HeH²⁺ in a hard spheroid

Let r₁ and r₂ be the distances from z = −0.25 and z = 0.25 on the axis. An electron is kept to r₁ + r₂ < 1, with ψ = 0 on the boundary and H = −½∇² − 1/r₁ − 2/r₂, in atomic units. Enclose E, the lowest level with L_z = 2, in the 3D continuum.

Bounds are rounded outwards (lower ones down, upper ones up), as are the least and greatest ratios before they are added. Gaps come from the printed numbers.

Removing the wall and merging the charges gives E ≥ −1/2.

With ξ, η = (r₁ ± r₂)/0.5 and ψ = (x + iy)² f(ξ)g(η), 2r₁r₂(H − ε)ψ/ψ = α(ξ) + β(η), where
  αf = (1 − ξ²)f″ − 6ξf′ − (0.125εξ² + 1.5ξ)f,
  βg = (η² − 1)g″ + 6ηg′ + (0.125εη² − ½η)g.
For positive f and g that vanish at the wall, min α + min β ≥ 0 proves E ≥ ε, and max α + max β ≤ 0 proves E ≤ ε, since (H − ε)ψ/ψ then has one sign (Barta). Put ξ = 1 + t in f and η = 1 − 2t in g, with derivatives in t from now on. When a quotient's numerator and denominator are expanded in t^j(1 − t)^(n − j), it is a weighted mean of the ratios of their coefficients.

At ε = 70:
  αf = −(2t + t²)f″ − (6 + 6t)f′ − (10.25 + 19t + 8.75t²)f, and a finite α needs f″(1) = −4f′(1),
  f = (1 − t)(4 − 4t + t²) = 4 − 8t + 5t² − t³,
  α = (7 − 19t + 6.75t² + 16t³ − 8.75t⁴)/(4 − 4t + t²),
  with ratios 7/4 ≈ 1.750, 9/12 ≈ 0.750, −8.25/13 ≈ −0.635, 0.5/6 ≈ 0.083, 2/1 ≈ 2.000.
  βg = −(t − t²)g″ − (3 − 6t)g′ + (8.25 − 34t + 35t²)g,
  g = 2 + 5t − 8t³ − t⁴ + 6t⁵ − 2t⁶,
  β = (1.5 + 3.25t + 20t² − 59t³ + 17.75t⁴ + 199.5t⁵ − 387.5t⁶ + 278t⁷ − 70t⁸)/(2 + 5t − 8t³ − t⁴ + 6t⁵ − 2t⁶),
  with ratios 1.5/2 ≈ 0.750, 15.25/21 ≈ 0.726, 84.75/91 ≈ 0.931, 213.25/209 ≈ 1.020, 241.5/274 ≈ 0.881, 278.25/209 ≈ 1.331, 137.75/91 ≈ 1.514, 32.25/21 ≈ 1.536, 3.5/2 ≈ 1.750.
Since −0.64 + 0.72 > 0, E ≥ 70.

At ε = 83:
  αf = −(2t + t²)f″ − (6 + 6t)f′ − (95/8 + 22.25t + (83/8)t²)f,
  f = (1 − t)(29 − 13t − 19t² + 15t³ − 3t⁴) = 29 − 42t − 6t² + 34t³ − 18t⁴ + 3t⁵,
  α = (−92.375 + (873/8)t − 122t² + 91.5t³ + 49t⁴ − 88.875t⁵ + 31.125t⁶)/(29 − 13t − 19t² + 15t³ − 3t⁴),
  with ratios −92.375/29 ≈ −3.185, −445.125/161 ≈ −2.765, −962/351 ≈ −2.741, −1152.75/389 ≈ −2.963, −702.875/233 ≈ −3.017, −213/72 ≈ −2.958, −22.5/9 ≈ −2.500.
  βg = −(t − t²)g″ − (3 − 6t)g′ + (9.875 − 40.5t + 41.5t²)g,
  g = 1 + 3t − 6t³ + 3t⁴,
  β = (0.875 + 7.125t + 10t² − 150.75t³ + 380.625t⁴ − 370.5t⁵ + 124.5t⁶)/(1 + 3t − 6t³ + 3t⁴),
  with ratios 0.875/1 ≈ 0.875, (99/8)/9 ≈ 1.375, 58.75/30 ≈ 1.958, −22/44 ≈ −0.500, 72.75/30 ≈ 2.425, 19.375/9 ≈ 2.153, 1.875/1 ≈ 1.875.
Since −2.50 + 2.43 < 0, E ≤ 83.

Polynomials fitted to flatten α and β do better, and are checked exactly. Numerical solutions guide the fits and each ε. The ranges are taken at ε ≈ E, and gaps are relative to the rise 77.2 above the free level for charge 3.
degree | range of α | range of β | lower | upper | relative gap | seconds
2 | 19 | 1.8 | 68 | 154 | 1.1 | 0.1
3 | 2.8 | 1.6 | 70 | 106 | 0.47 | 0.2
4 | 0.76 | 0.14 | 74.9 | 79.0 | 0.053 | 0.2
6 | 0.010 | 0.0060 | 76.682 | 76.748 | 8.5e-4 | 0.1
8 | 8.1e-5 | 1.6e-4 | 76.71361 | 76.71460 | 1.3e-5 | 0.1
11 | 6.3e-9 | 1.3e-6 | 76.7140997 | 76.7141049 | 6.7e-8 | 0.2
15 | 1.3e-13 | 1.3e-10 | 76.71410228329 | 76.71410228383 | 7.0e-12 | 0.3
α and β approach the separation constants −1.215 and 1.215 (uncertified).

Varying the wall's ξ:
wall's ξ | lower | upper
1.7 | 123.75030 | 123.75031
2 | 76.71410 | 76.71411
2.4 | 46.93399 | 46.93400
2.8 | 31.55204 | 31.55205